The order of the low levels of two electrons on six charges 2/3 (regular hexagon, R = 2.5 bohr)

Two electrons move in the continuum around fixed point charges: X(1), X(2), X(3), X(4), X(5) and X(6) go round a regular hexagon of side R, where R = 2.5. In atomic units Ĥ = h₁ + h₂ + 1/r₁₂, with h = −∇²/2 − (2/3)/r_X(1) − (2/3)/r_X(2) − (2/3)/r_X(3) − (2/3)/r_X(4) − (2/3)/r_X(5) − (2/3)/r_X(6). Energies omit the Coulomb energy among the centres, 6·(4/9)/2.5 + 6·(4/9)/4.33 + 3·(4/9)/5 ≈ 1.949. The point group is D6h, with X(1) at (2.50, 0, 0) and the others placed by symmetry. Levels are numbered 1¹A₁g, 2¹A₁g, … in each sector. How much of their order can be proved?

Bounds are rounded outwards (lower ones down, upper ones up). Gaps come from the printed numbers.

The states of h below −0.427 are counted by the eigenvalues above 1 of its Birman–Schwinger kernel. Expanding that in 1224 Sturmians, with a bound on the rest, shows that eigenvalue number 24 is at most 0.964, so there are only 23: 4×a₁g + 3×e₁u + 2×e₂g + 3×a₂u + e₁g + b₁u + b₂u + e₂u. Gaussian orbitals |i⟩ approximate those, and e₁g + a₁g + b₁u + e₁u + b₂u more allow for correlation. Bounds on their residuals prove h ≥ Σ eᵢ|i⟩⟨i| − 0.427(1 − P), where P projects on all 30. These are the main ones used below, with their radius about the centre of charge and their e:

orbital | √⟨r²⟩ | e
1a₁g | 2.40 | −1.3654
1e₁u | 2.83 | −1.1687
1e₂g | 3.29 | −0.8950
1a₂u | 3.18 | −0.8639
2a₁g | 3.7 | −0.7719
1e₁g | 4.0 | −0.6659
1b₁u | 3.8 | −0.6501

Without repulsion a configuration has its bare energy, the sum of its e. A state with an electron outside P is only known to lie above −1.3654 − 0.427 = −1.7924, a ceiling on every bound from these orbitals. Bazley's projection restores part of the repulsion: by Cauchy–Schwarz, 1/r₁₂ is at least the operator that is (Q r₁₂ Q)⁻¹ on a set Q of configurations and 0 elsewhere, so that replacement lowers every level. Here Q holds all 900 products, and the true Ĥ in the same space gives upper bounds (36 s). Each gap is relative to the level's distance below the one-electron ion at −1.365.

level | leading configuration (uncertified) | its bare energy | lower | upper | gap
1¹A₁g | (1a₁g)² 89% | −1.3654 − 1.3654 = −2.7308 | −2.394 | −2.387 | 0.68%
1³E₁u | 1a₁g 1e₁u 97% | −1.3654 − 1.1687 = −2.5341 | −2.279 | −2.275 | 0.44%
1¹E₁u | 1a₁g 1e₁u 87% | −1.3654 − 1.1687 = −2.5341 | −2.149 | −2.135 | 1.8%
1¹E₂g | (1e₁u)² 67% | −1.1687 − 1.1687 = −2.3374 | −2.089 | −2.086 | 0.42%
1³A₂g | (1e₁u)² 97% | −1.1687 − 1.1687 = −2.3374 | −2.060 | −2.056 | 0.58%
1³E₂g | 1a₁g 1e₂g 96% | −1.3654 − 0.8950 = −2.2604 | −1.990 | −1.982 | 1.3%
2¹A₁g | (1e₁u)² 79% | −1.1687 − 1.1687 = −2.3374 | −1.979 | −1.960 | 3.2%
1³A₂u | 1a₁g 1a₂u 95% | −1.3654 − 0.8639 = −2.2293 | −1.967 | −1.961 | 1.0%
1¹A₂u | 1a₁g 1a₂u 88% | −1.3654 − 0.8639 = −2.2293 | −1.928 | −1.918 | 1.8%
2¹E₂g | 1a₁g 1e₂g 57% | −1.3654 − 0.8950 = −2.2604 | −1.889 | −1.863 | 5.2%
1³A₁g | 1a₁g 2a₁g 89% | −1.3654 − 0.7719 = −2.1373 | −1.888 | −1.880 | 1.6%
1³B₁u | 1e₁u 1e₂g 84% | −1.1687 − 0.8950 = −2.0637 | −1.863 | −1.860 | 0.61%
1³B₂u | 1e₁u 1e₂g 96% | −1.1687 − 0.8950 = −2.0637 | −1.855 | −1.851 | 0.82%
3¹A₁g | 1a₁g 2a₁g 70% | −1.3654 − 0.7719 = −2.1373 | −1.845 | −1.830 | 3.2%
1¹E₁g | 1a₁g 1e₁g 58% | −1.3654 − 0.6659 = −2.0313 | −1.824 | −1.819 | 1.1%
1¹B₁u | 1a₁g 1b₁u 61% | −1.3654 − 0.6501 = −2.0155 | −1.816 | −1.807 | 2.0%
1³E₁g | 1a₁g 1e₁g 68% | −1.3654 − 0.6659 = −2.0313 | −1.808 | −1.801 | 1.6%

The same calculation puts every other level at −1.793 or above, so exactly 5·1 + 4·2 + 5·3 + 3·6 = 46 states lie lower, counting each level's spin and spatial degeneracy. The proved order is 1¹A₁g < 1³E₁u < 1¹E₁u < 1¹E₂g < 1³A₂g < 1³E₂g < {2¹A₁g, 1³A₂u} < 1¹A₂u < {2¹E₂g, 1³A₁g, 1³B₁u} < 1³B₂u < 3¹A₁g < 1¹E₁g < {1¹B₁u, 1³E₁g}, with chains of overlapping enclosures in braces. Within braces, 1³A₁g lies below 1³B₁u. Repulsion puts 1³E₂g below 2¹A₁g, although 1a₁g 1e₂g starts 0.0770 above (1e₁u)².

Separate Temple–Lehmann bounds with correlated Gaussians narrow 1¹A₁g to [−2.388708, −2.388691], 1³E₁u to [−2.2759782, −2.2759079], 1¹E₁u to [−2.139157, −2.138920] and 2¹A₁g to [−1.965307, −1.965208].

Where one configuration makes up at least half of both a triplet and a singlet of the same symmetry, the best of these enclosures test Hund's rule. The means are those of the pure configuration in each spin:

configuration | levels | ⟨r₁₂⟩ | ⟨1/r₁₂⟩ | singlet − triplet | lower level
1a₁g 1e₁u | 1³E₁u, 1¹E₁u | 4.12, 2.74 | 0.272, 0.475 | [0.1367509, 0.1370582] | triplet
1a₁g 1e₂g | 1³E₂g, 2¹E₂g | 3.86, 3.69 | 0.295, 0.378 | [0.093, 0.127] | triplet
1a₁g 1a₂u | 1³A₂u, 1¹A₂u | 3.98, 3.47 | 0.287, 0.364 | [0.033, 0.049] | triplet
1a₁g 2a₁g | 1³A₁g, 3¹A₁g | 4.12, 3.90 | 0.284, 0.371 | [0.035, 0.058] | triplet
1a₁g 1e₁g | 1³E₁g, 1¹E₁g | 4.41, 4.35 | 0.262, 0.289 | [−0.023, −0.011] | singlet